Magnetization steps of spins 1 on a polyhedron of 12 quadrilaterals and 1 hexagon

All 16 sites have spin s = 1. H = Σ J Sᵢ·Sⱼ over 27 bonds:
J = 1 on the path 1–2–…–15, 1–6, 1–12, 2–11, 3–10, 4–9, 5–8, 7–12, 8–15, 8–16, 10–13, 10–16, 12–15, 14–16
Bound the lowest energy E(S) of each total spin. With M the total Sᶻ, which M are provably the ground state's in H − hM?

Bounds on E(S) are rounded outwards (lower ones down, upper ones up), and the largest ε is rounded up. Gaps, steps and percentages come from the printed numbers.

The polarized state has E(16) = 27×1 = 27. A magnon Σ uᵢS⁻ᵢ lowers this by ε if εuᵢ = Σⱼ J sⱼ(uᵢ − uⱼ). Here Σⱼ J sⱼ is 3 on {1…7,9,11,13,14,15,16} and 5 on {8,10,12}, which leads to ε(ε − 3)²(ε − 4)³(ε³ − 10ε² + 27ε − 20)²(ε⁴ − 16ε³ + 84ε² − 164ε + 96) = 0. The largest ε is the top root of ε⁴ − 16ε³ + 84ε² − 164ε + 96, just under 7.4365. With each spin split into 2s spins 1/2, magnons are bosons whose hard cores and SᶻSᶻ repulsion (J > 0) only raise the energy, so E(16 − k) ≥ 27 − 7.4365k, and ε is the saturation field.

For S = 6, split H − 3M into solvable pieces and their symmetry images, whose minima add up to a lower bound. S(A) sums the spins on the sites A, and a ⊗ b → c gives the sizes of two spins and of their sum. M′ is a piece's own M:
  0.5 S₁·S₂ − 0.5M′ is least at 1 ⊗ 1 → 0: 0.5×(−2) − 0.5×0 = −1; likewise S₁·S₆, S₂·S₃, S₃·S₄, S₄·S₅ and S₅·S₆
  0.2 S₂·S(1,11) − 0.4M′ is least at 1 ⊗ 2 → 1: 0.2×(−3) − 0.4×1 = −1; likewise S₂·S(3,11), S₄·S(3,9), S₄·S(5,9), S₆·S(1,7) and S₆·S(5,7)
  0.2 S₈·S(7,9) − 0.4M′ is least at 1 ⊗ 2 → 1: 0.2×(−3) − 0.4×1 = −1; likewise S₁₀·S(9,11) and S₁₂·S(7,11)
  0.2 S₈·S(15,16) − 0.4M′ is least at 1 ⊗ 2 → 1: 0.2×(−3) − 0.4×1 = −1; likewise S₁₀·S(13,16) and S₁₂·S(13,15)
  0.4 S₈·S(5,7,9,15,16) is least at 1 ⊗ 5 → 4: 0.4×(−6) = −2.4; likewise S₁₀·S(3,9,11,13,16) and S₁₂·S(1,7,11,13,15)
  0.2 S₁₄·S(13,15) − 0.4M′ is least at 1 ⊗ 2 → 1: 0.2×(−3) − 0.4×1 = −1; likewise S₁₄·S(13,16) and S₁₄·S(15,16)
  0.3 S(1,7)·S(6,12) − 0.6M′ is least at 2 ⊗ 2 → 1: 0.3×(−5) − 0.6×1 = −2.1 [6 images]
  0.1 S(7,15)·S(8,12) − 0.2M′ is least at 2 ⊗ 2 → 1: 0.1×(−5) − 0.2×1 = −0.7; likewise S(8,10)·S(9,16) and S(10,12)·S(11,13)
  0.3 S(8,14)·S(15,16) − 0.6M′ is least at 2 ⊗ 2 → 1: 0.3×(−5) − 0.6×1 = −2.1; likewise S(10,14)·S(13,16) and S(12,14)·S(13,15)
Bonds in several pieces get their full J: 0.5 + 0.3 + 0.2 = 1 on 1–2; 0.4 + 2×0.3 = 1 on 1–12; 2×0.3 + 2×0.2 = 1 on 2–11, 13–14; 0.4 + 0.3 + 0.2 + 0.1 = 1 on 7–8, 8–15 (and bonds equivalent by symmetry). The pieces' fields total 2×0.6 + 2×0.5 + 2×0.4 = 3 on 1…6; 2×0.6 + 4×0.4 + 0.2 = 3 on 7, 9, 11, 13, 15, 16; 3×0.6 + 2×0.4 + 2×0.2 = 3 on 8, 10, 12; 3×0.6 + 3×0.4 = 3 on 14. The sum is −6×1 − 6×1 − 3×1 − 3×1 − 3×2.4 − 3×1 − 6×2.1 − 3×0.7 − 3×2.1 = −49.2, so at M = S, E(S) ≥ −49.2 + 3S.

A moment bound minimizes ⟨H⟩ requiring only ⟨O†O⟩ ≥ 0 for spin polynomials O of a given degree, and that S² acts as S(S+1) in the moments used. From degree 2 it also uses two facts about a sector's lowest state: ⟨[H, Sᵢ·Sⱼ×Sₖ]⟩ = 0, and ⟨[O, [H, O]]⟩ ≥ 0 for O = Σ c Sᵢ·Sⱼ. At S = 6 the sizes are 30 (<0.1 s) and 1370 (4 s) moments. Certified bounds on E(S), with the pieces retuned for each S:
S | multiplets | magnons ≥ | pieces ≥ | degree 1 ≥ | degree 2 ≥ | trial ≤
15 | 15 | 19.563 | 19.250 | −6.555 | 19.344 | 19.564
14 | 120 | 12.127 | 11.500 | −12.905 | 12.283 | 12.616
13 | 664 | 4.690 | 4.000 | −18.773 | 5.788 | 6.206
12 | 2820 | −2.746 | −2.500 | −24.172 | −0.156 | 0.329
11 | 9708 | −10.183 | −8.448 | −29.114 | −5.564 | −5.037
10 | 28,000 | −17.619 | −14.100 | −33.608 | −10.451 | −9.901
9 | 69,120 | −25.056 | −19.698 | −37.665 | −14.837 | −14.281
8 | 148,122 | −32.492 | −24.750 | −41.293 | −18.742 | −18.200
7 | 278,070 | −39.929 | −28.200 | −44.499 | −22.186 | −21.673
6 | 459,576 | −47.365 | −31.200 | −47.289 | −25.182 | −24.712
5 | 669,240 | −54.802 | −34.000 | −49.669 | −27.736 | −27.323
4 | 854,880 | −62.238 | −34.000 | −51.643 | −29.854 | −29.509
3 | 945,504 | −69.675 | −34.000 | −53.216 | −31.537 | −31.267
2 | 877,320 | −77.111 | −34.000 | −52.797 | −32.718 | −32.590
1 | 625,992 | −84.548 | −34.000 | −49.481 | −30.751 | −30.344
0 | 227,475 | −91.984 | −34.000 | −44.957 | −28.832 | −28.083

Relative to the spectrum's width, about 27 + 32.59 = 59.59, the worst gaps to the trial energies are 107% for magnons (at S = 0), 11% for pieces (at S = 5), 44% for degree 1 (at S = 15) and 1.3% for degree 2 (at S = 0).

M = S is lowest wherever its trial energy − hS is below the lower bound − hS′ of every other spin S′. That proves these steps below saturation:
  M = 2 between h = 0 and −31.537 + 32.59 = 1.053
  M = 14 between h = 12.616 − 5.788 = 6.828 and 19.563 − 12.616 = 6.947
  M = 15 between h = 19.564 − 12.283 = 7.281 and 27 − 19.564 = 7.436
The widest of these, at 1/8 of the full M, spans 14% of the saturation field. With the upper and lower bounds swapped, the same test shows that S = 0 and 1 are never lowest at any h ≥ 0. The table leaves M = 3, 4, 5, 6, 7, 8, 9, 10, 11, 12 and 13 undecided. The graph is bipartite, so Lieb–Mattis gives S = 2 at h = 0 without any numerics.